A lower bound from overlapping impurity models for an acyclic C₁₀H₁₂ hydrocarbon in the Hubbard model

The molecule is C₁₀H₁₂, with the SMILES C=CC=CC(=C)C(=C)C=C. Its 10 carbons, numbered in that order, have one π orbital each, and the nine bonds are 1–2–3–4–5–6, 7–8, 9–10, 5–7 and 7–9. The Hamiltonian is H = −t Σ hᵢⱼ + U Σ nᵢ↑nᵢ↓, where hᵢⱼ = Σσ (c†ᵢσ cⱼσ + h.c.) hops along a bond. Here t = 1 and U = 4, so energies are in units of t.

We bound E₀, the lowest energy of this finite lattice model with 10 π electrons, by writing H as small impurity models plus free electrons.

Bounds are rounded outwards (lower ones down, upper ones up). Gaps and their percentages come from the printed numbers.

The Hückel levels are ±2.119, ±1.618, ±1.159, ±0.618 and ±0.407, so 10 free electrons close a shell below a gap of 0.814. The best determinant found, which breaks spin symmetry with |n↑ − n↓| up to 0.88, gives −4.193 and a Lanczos vector of spin 0 over 63,504 determinants gives E₀ ≤ −5.326. The difference, 1.133, serves as the correlation energy.

Let P be the spin-summed density matrix of free electrons at a temperature τ. For τ = 1, the best of seven tried for single atoms, the chemical potential is 0.00 and the occupations, each rounded from its full value, are 1.79, 1.67, 1.52, 1.30, 1.20, 0.80, 0.70, 0.48, 0.33 and 0.21. In P, atom i is tied to just one other orbital, its bath fᵢ ∝ Σ Pᵢⱼcⱼ over j ≠ i. Since 4n↑n↓ = 2(n − 1)² + 2(n − 1), we take from H, for each atom, the two-orbital piece 2(nᵢ − 1)² − vΣσ(c†ᵢσfᵢσ + h.c.), with fᵢ normalized. What remains has no interaction, and the lowest energies of all the parts add up to a lower bound, although the fᵢ overlap. A piece's lowest energy is 1 − √(1 + 4v²). Below, fᵢ is row i of 100P, rounded and without its smallest entries; v is tuned; and the slack is the piece's mean in the trial state less its bound.

atom | fᵢ ∝ | v | energy ≥ | slack
1 | 43c₂ − 3c₄ | 0.42 | −0.3060 | 0.044
2 | 43c₁ + 40c₃ − 2c₅ | 0.7 | −0.7205 | 0.106
3 | 41c₄ + 40c₂ − 3c₆ − 2c₇ | 0.6 | −0.5621 | 0.122
4 | 41c₃ + 38c₅ − 3c₁ − 3c₈ − 2c₉ | 0.57 | −0.5165 | 0.119
5 | 41c₆ + 38c₄ + 36c₇ − 2c₂ − 2c₁₀ | 0.8 | −0.8868 | 0.164
6 | 41c₅ − 3c₃ − 3c₈ − 2c₉ | 0.4 | −0.2807 | 0.064
7 | 41c₈ + 38c₉ + 36c₅ − 2c₃ | 0.78 | −0.8530 | 0.164
8 | 41c₇ − 3c₄ − 3c₆ − 3c₁₀ | 0.4 | −0.2807 | 0.059
9 | 44c₁₀ + 38c₇ − 2c₄ − 2c₆ | 0.66 | −0.6561 | 0.098
10 | 44c₉ − 3c₈ − 2c₅ | 0.44 | −0.3321 | 0.035

The 10 pieces add up to at least −5.3945. H's one-body matrix less theirs has eigenvalues e = ±0.364, ±0.159, ±0.040, ±0.003 and ±0.0004, and the remainder is Σ e(n − 1) over those orbitals. With 10 electrons Σ e(n − 1) is at least −1.133, so E₀ ≥ −1.133 − 5.3945 = −6.5275. The 10 pieces' slacks add up to 0.975, which is 81% of the 1.2015 between this and the upper bound. The pieces take so much hopping that the gap at the Fermi level shrinks from 0.814 to almost nothing in the remainder.

With P unrounded, τ sets how far the baths reach. A piece can also be a bond with its baths (orthogonalized to it and each other), any one-body terms and tuned shares of U. Each bound is found and verified in about 0.1 s for atoms and 0.8 s for bonds, and gaps are shares of the correlation energy.

τ | neighbours' share of Σ Pᵢⱼ², i ≠ j | E₀ ≥ from 10 atoms | gap | E₀ ≥ from 9 bonds | gap
0.1 | 86% | −7.395 | 183% | −5.818 | 43%
0.2 | 90% | −7.175 | 163% | −5.844 | 46%
0.3 | 93% | −6.944 | 143% | −5.826 | 44%
0.5 | 97% | −6.664 | 118% | −5.706 | 34%
0.7 | 99% | −6.556 | 109% | −5.603 | 24%
1 | 99.5% | −6.519 | 105% | −5.540 | 19%
2 | >99.9% | −6.547 | 108% | −5.574 | 22%

At τ = 1, the 10 connected triples with their baths (up to six orbitals, 28 s) give E₀ ≥ −5.417, a gap of 8.0%. Without baths, the bounds and gaps are −11.843 (575%) for atoms, −8.801 (307%) for bonds, −6.380 (93%) for triples and −5.632 (27%) for connected sets of four. At best, −5.417 ≤ E₀ ≤ −5.326. At other U, the best of those temperatures give:

U | best determinant | E₀ ≤ | τ | E₀ ≥ from atoms | gap | τ | E₀ ≥ from bonds | gap
0.5 | −10.5928 | −10.6523 | 0.1 | −10.7476 | 160% | 0.1 | −10.6653 | 22%
1 | −9.342 | −9.580 | 0.2 | −9.877 | 125% | 0.1 | −9.628 | 20%
2 | −6.964 | −7.776 | 0.5 | −8.525 | 92% | 0.7 | −7.916 | 17%
8 | −2.210 | −3.052 | 2 | −4.113 | 126% | 2 | −3.228 | 21%